Four protons and five neutrons in the 0h11/2 shell with a delta force: bounds on the lowest I = 1/2, T = 1/2 level

Four protons and five neutrons occupy one j = 11/2 orbit, a finite basis of 24 states. In MeV,
H = −2 n₀ − 2.04 n₁ − 0.49 n₂ − 0.85 n₃ − 0.26 n₄ − 0.64 n₅ − 0.16 n₆ − 0.61 n₇ − 0.11 n₈ − 0.71 n₉ − 0.06 n₁₀ − 1.32 n₁₁,
where n_J counts the pairs of angular momentum J = 0, …, 11 (isospin 1 for even J, 0 for odd). The pair energies are those of an attractive contact force whose spin-triplet strength is 2 times its singlet strength, scaled and rounded. Bound E, the lowest of the 100 levels with total spin I = 1/2 and isospin T = 1/2.

Bounds are rounded outwards (lower ones down, upper ones up), and the certificate's collected terms down. Gaps and percentages come from the printed numbers.

⟨H⟩ depends only on the mean n_J ≥ 0, so minimizing it under any conditions that every state obeys bounds E from below. There are 9·8/2 = 36 pairs, so E ≥ 36·(−2.04) = −73.44. Written as a sum over pairs, T² fixes Y = n₀ + n₂ + n₄ + n₆ + n₈ + n₁₀ at T(T + 1)/2 + 3·9·7/8 = 24. Likewise I² fixes X = 2 n₁ + 6 n₂ + 12 n₃ + 20 n₄ + 30 n₅ + 42 n₆ + 56 n₇ + 72 n₈ + 90 n₉ + 110 n₁₀ + 132 n₁₁ at I(I + 1) + 9·7·j(j + 1) = 3/4 + 9009/4 = 2253. These sum rules give −52.05, at n₀ ≈ 17.92, n₁₀ ≈ 6.08 and n₁₁ = 12.

The square of the rank-k multipole operator (k = 2, …, 11) can't be negative. Recoupled into pairs, it is G_k = 9 + 2 Σ R_k(J) n_J ≥ 0, with R_k(J) = −12(−1)^J{11/2 11/2 J; 11/2 11/2 k} (a 6j symbol). The isovector one (k ≥ 1) is G′_k = 27 + 2 (Σ_(J even) − 3 Σ_(J odd)) R_k(J) n_J ≥ 0. The SO(5) quasi-spin Casimir gives n₀ = [(9 − v)(21 − v)/4 + t(t + 1) − 3/4]/12 at seniority v and reduced isospin t. State counting allows (v, t) = (3, 1/2), (5, 5/2), (5, 3/2), (5, 1/2) and (7, 3/2), with n₀ = 9/4, 2, 19/12, 4/3 and 5/6, and two more, down to 0, so n₀ ≤ 9/4.

Of these 22 inequalities the minimum violates twelve. Each step imposes the violated one that raises the bound most. Only the closest runners-up are named, and bounds come from the unrounded minima.
1. Imposing n₀ ≤ 9/4 gives E ≥ −30.97, at n₀ = 9/4, n₁ = 12, n₂ ≈ 1.57 and n₁₀ ≈ 20.18. In its place, G₅ (which was −29) would give −37.45, G₉ (which was −27) would give −38.06 and G₇ (which was −27) would give −38.22.
2. G₃ = 9 − (6006 n₀ + 4998 n₁ + 3198 n₂ + 1006 n₃ − 1058 n₄ − 2450 n₅ − 2730 n₆ − 1722 n₇ + 294 n₈ + 2358 n₉ + 2574 n₁₀ − 2178 n₁₁)/3003 is −34.4 there. Imposing G₃ ≥ 0 gives E ≥ −27.93, at n₀ = 9/4, n₂ ≈ 13.52, n₆ ≈ 4.67, n₁₀ ≈ 3.56 and n₁₁ = 12. In its place, G′₁₁ (which was −40) would give −28.90, G₅ (which was −23) would give −29.04 and G′₂ (which was −34) would give −29.36.
3. G′₁ = 27 − (286 n₀ − 834 n₁ + 262 n₂ − 714 n₃ + 206 n₄ − 498 n₅ + 118 n₆ − 186 n₇ − 2 n₈ + 222 n₉ − 154 n₁₀ + 726 n₁₁)/143 is −63.2 there. Imposing G′₁ ≥ 0 gives E ≥ −27.84, at n₀ = 9/4, n₁ ≈ 4.35, n₂ ≈ 4.90, n₆ ≈ 9.54, n₁₀ ≈ 7.31 and n₁₁ ≈ 7.65. In its place, G₁₁ (which was −12) would give −27.87.
4. G′₂ = 27 + (10010 n₀ − 27510 n₁ + 7562 n₂ − 15990 n₃ + 2690 n₄ + 210 n₅ − 2590 n₆ + 13314 n₇ − 5110 n₈ + 12090 n₉ − 550 n₁₀ − 18150 n₁₁)/5005 is −18.5 there. Imposing G′₂ ≥ 0 gives E ≥ −25.60, at n₀ = 9/4, n₁ ≈ 3.05, n₂ ≈ 5.85, n₆ ≈ 8.09, n₇ ≈ 2.21, n₁₀ ≈ 7.81 and n₁₁ ≈ 6.73. In its place, G′₁₁ (which was −6.0) would give −26.37.
5. G′₁₁ = 27 − (1352078 n₀ + 3432198 n₁ + 817190 n₂ + 1470942 n₃ + 245157 n₄ + 302841 n₅ + 33649 n₆ + 26565 n₇ + 1771 n₈ + 759 n₉ + 23 n₁₀ + 3 n₁₁)/676039 is −0.55 there. Imposing G′₁₁ ≥ 0 gives E ≥ −25.58, at n₀ = 9/4, n₁ ≈ 3.30, n₂ ≈ 1.35, n₄ ≈ 11.13, n₆ ≈ 0.232, n₇ ≈ 1.79, n₁₀ ≈ 9.03 and n₁₁ ≈ 6.91. In its place, G₅ (which was −9.9) would give −25.59.
6. G′₄ = 27 + (6006 n₀ − 12978 n₁ + 1614 n₂ + 3174 n₃ − 2593 n₄ + 7035 n₅ − 525 n₆ − 4977 n₇ + 2373 n₈ − 999 n₉ − 2871 n₁₀ − 3267 n₁₁)/3003 is −10.8 there. Imposing G′₄ ≥ 0 gives E ≥ −25.48, at n₀ = 9/4, n₁ ≈ 2.98, n₂ ≈ 4.59, n₄ ≈ 3.51, n₅ ≈ 0.462, n₆ ≈ 5.38, n₇ ≈ 1.71, n₁₀ ≈ 8.28 and n₁₁ ≈ 6.84. In its place, G₇ (which was −1.9) would give −25.56.
7. G₅ = 9 − (14586 n₀ + 8466 n₁ − 102 n₂ − 5950 n₃ − 5695 n₄ − 307 n₅ + 4953 n₆ + 4269 n₇ − 2445 n₈ − 5625 n₉ + 4851 n₁₀ − 1089 n₁₁)/7293 is −5.28 there. Imposing G₅ ≥ 0 gives E ≥ −25.27, at n₀ = 9/4, n₁ ≈ 2.80, n₂ ≈ 3.37, n₄ ≈ 7.19, n₅ ≈ 1.28, n₆ ≈ 2.36, n₇ ≈ 0.921, n₁₀ ≈ 8.83 and n₁₁ ≈ 7.00.
Now all 22 hold, and G′₁₁ is no longer tight. For a certificate, subtract the conditions with rounded multipliers, collect terms, and give all 36 pairs the lowest coefficient:
H ≥ H − 1.324 (9/4 − n₀) − 0.1959 G₃ − 0.0666 G′₁ − 0.1127 G′₂ − 0.04096 G′₄ − 0.03978 G₅ − 0.8896 (Y − 24) − 0.004484 (X − 2253)
≥ 20.4057 − 1.2684 n₀ − 1.2687 n₁ − 1.2688 n₂ − 0.8865 n₃ − 1.2687 n₄ − 1.2687 n₅ − 1.2686 n₆ − 1.2687 n₇ − 1.2349 n₈ − 1.1457 n₉ − 1.2687 n₁₀ − 1.2686 n₁₁
≥ 20.4057 − 36·1.2688 ≥ −25.28. The unrounded certificate, which isn't printed, proves the stronger −25.27.
Leaving out one group at a time, the linear program falls to −27.68 without the G′_k, to −26.16 without seniority and to −25.56 without the odd-rank G_k, and can spare the even-rank G_k.

Trial states in this sector bound E from above. One of greatest G₂, with n_J ≈ 0.92, 0.83, 3.68, 1.54, 5.29, 1.83, 3.79, 1.04, 3.22, 1.72, 7.10, 5.03, gives E ≤ −19.08. The best I = 1/2, T = 1/2 vector in 17,939 determinants (8 s), with n_J ≈ 1.66, 1.07, 2.92, 1.04, 4.05, 1.27, 4.21, 1.66, 5.80, 2.23, 5.36, 4.72, gives E ≤ −20.14. The best vector's excess of 5.14 MeV over −25.28 comes from the certificate's terms (multiplier times value in the unrounded state), led by 0.1127·11.8 for G′₂ (26%), 0.1959·4.21 for G₃ (16%), 1.324·0.594 for (9/4 − n₀) (15%), 0.04096·17.9 for G′₄ (14%) and 0.3823·1.04 for n₃ (8%).

For O of the form a†a†a† (T1) or a†a†a (T2), the three-body terms of O†O + OO† ≥ 0 cancel, which leaves 61 matrix conditions on the n_J, of size ≤ 12. Step 7 violates 34, above all T2 at rank 7/2 and isospin 1/2. That one implies −4 n₀ − 37 n₁ + 19 n₂ + 18 n₃ + 16 n₄ + 25 n₅ + 3 n₆ − 2 n₇ + 23 n₈ + 78 n₉ − 21 n₁₀ − 17 n₁₁ ≥ 0, where step 7 has −201, and this cut alone gives −24.92. With all 61, a minimum (uncertified) has n_J ≈ 2.25, 1.72, 3.49, 0.96, 4.36, 1.20, 3.65, 0.98, 3.20, 1.50, 7.05, 5.64.
conditions | E ≥ | gap | time
sum rules | −52.05 | 682% | <1 ms
linear program | −25.27 | 110% | 5 ms
+ T1 | −25.07 | 105% | 40 ms
+ T2 | −22.91 | 59% | 0.1 s
Gaps to the upper bound are shares of the 4.68 MeV of binding below −15.46, the mean energy of all T = 1/2 states. So −22.91 ≤ E ≤ −20.14 MeV, with the lower bound from the T2 row, whose own certificate isn't printed.

Adding ⟨H⟩ ≤ −20.14 and extremizing each n_J encloses its mean in the true lowest state.
J | linear program | + T1, T2
0 | 0.00 to 2.25 | 0.37 to 2.25
1 | 0.00 to 4.72 | 0.18 to 3.27
2 | 0.00 to 9.42 | 0.43 to 6.34
3 | 0.00 to 5.88 | 0.00 to 3.45
4 | 0.00 to 12.48 | 0.00 to 8.76
5 | 0.00 to 6.10 | 0.00 to 3.82
6 | 0.00 to 13.15 | 1.46 to 7.93
7 | 0.00 to 7.26 | 0.00 to 4.66
8 | 0.00 to 17.43 | 0.73 to 14.28
9 | 0.00 to 7.95 | 0.36 to 5.31
10 | 0.00 to 11.83 | 0.38 to 9.04
11 | 1.17 to 7.24 | 2.39 to 5.89